A Delsarte–Yudin test of orthogonal simplices with 2, 4 and 5 vertices as a ground state of exp(−r²) on S⁷

N = 11 classical particles lie on the unit sphere in ℝ⁸, and r is the chord between two. The energy E sums exp(−r²) over all 55 pairs, and E₀ is its minimum. The candidate is the vertices of regular simplices of 2, 4 and 5 points, centred at 0 in mutually orthogonal subspaces.

Bounds are rounded outwards (lower ones down, upper ones up). Unlike other decimals, differences from a bound (also as percentages) use its printed value.

The simplices contain 1 pair with inner product −1, 6 pairs with inner product −1/3 and 10 pairs with inner product −1/4, and the other 38 pairs are orthogonal.

With t = x·y = 1 − r²/2, a pair has f(t) = exp(2t − 2). The zonal polynomials of S⁷ are P₁ = t, P₂ = (8t² − 1)/7, P₃ = (10t³ − 3t)/7, … Decimals are calculated from unrounded values, and then rounded.
t | partners n (mean) | f | P₂ | P₃
−1 | 2/11 | 0.0183156 | 1 | −1
−1/3 | 12/11 | 0.0694835 | −1/63 | 17/189
−1/4 | 20/11 | 0.082085 | −1/14 | 19/224
0 | 76/11 | 0.135335 | −1/7 | 0
So E/N = ½ Σ n f = 0.58171. The candidate's structure factors S_k = 1 + Σ n P_k are S₁ = 0, S₂ = 1/21, S₃ = 5935/5544, so it's a 1-design. Any configuration's S_k are sums of squares, and for h = Σ c_k P_k,
2E/N = 11c₀ − h(1) + Σ n (f − h) + Σ_(k≥1) c_k S_k.
A bound needs h ≤ f and c₁, c₂, … ≥ 0.

Interpolating f at its own −1, −1/3, −1/3, −1/4, −1/4, 0, 0 gives Newton coefficients 0.0183156, 0.0767517, 0.0933228, 0.0715963, 0.0388926, 0.017977, 0.00662706, and h = 0.172606 + 0.328782 P₁ + 0.277286 P₂ + 0.142329 P₃ + 0.0499521 P₄ + 0.0121259 P₅ + 0.00170854 P₆. It proves E₀/N ≥ 0.4569, and misses the candidate by (c₂S₂ + c₃S₃ + c₄S₄ + c₅S₅ + c₆S₆)/2 ≈ 0.125.

In an ideal 2-design, the 10 partners would have Σt = −1, Σt² = 3/8. Radau quadrature puts them at −1 and the root of 72t + 5, with weights 0.33, 9.67. The divided differences of f at −1, −5/72, −5/72 are
order 0: 0.0183156, 0.117786, 0.117786
order 1: 0.106893, 0.235571
order 2: 0.138281
Newton's products expand as
t + 1 = 1 + P₁
(t + 1)(t + 5/72) = 7/36 + (77/72) P₁ + (7/8) P₂
So h = 0.152097 + 0.254777 P₁ + 0.120996 P₂. The slack f − h = (t + 1)(t + 5/72)² f⁽³⁾(ξ)/6 is nonnegative, like every derivative of f. Hence E₀/N ≥ (11c₀ − h(1))/2 ≈ (11 × 0.152097 − 0.52787)/2, and
0.57259 ≤ E₀/N ≤ 0.58171.

These bounds differ by 0.00912, which is 3.2% of the 0.282 saved over random positions. Of the slack, 25.3% comes from t = −1/3, 23.2% from t = −1/4, 19.9% from t = 0 and 31.6% from S₂. The candidate is not a ground state: numerical descent reaches a verified E/N ≤ 0.58151, which is below the candidate's E/N by 0.00020, or 2.2% of the gap. So 0.57259 ≤ E₀/N ≤ 0.58151.

Lower degrees give 0.554 (degree 1, contacts at −0.1).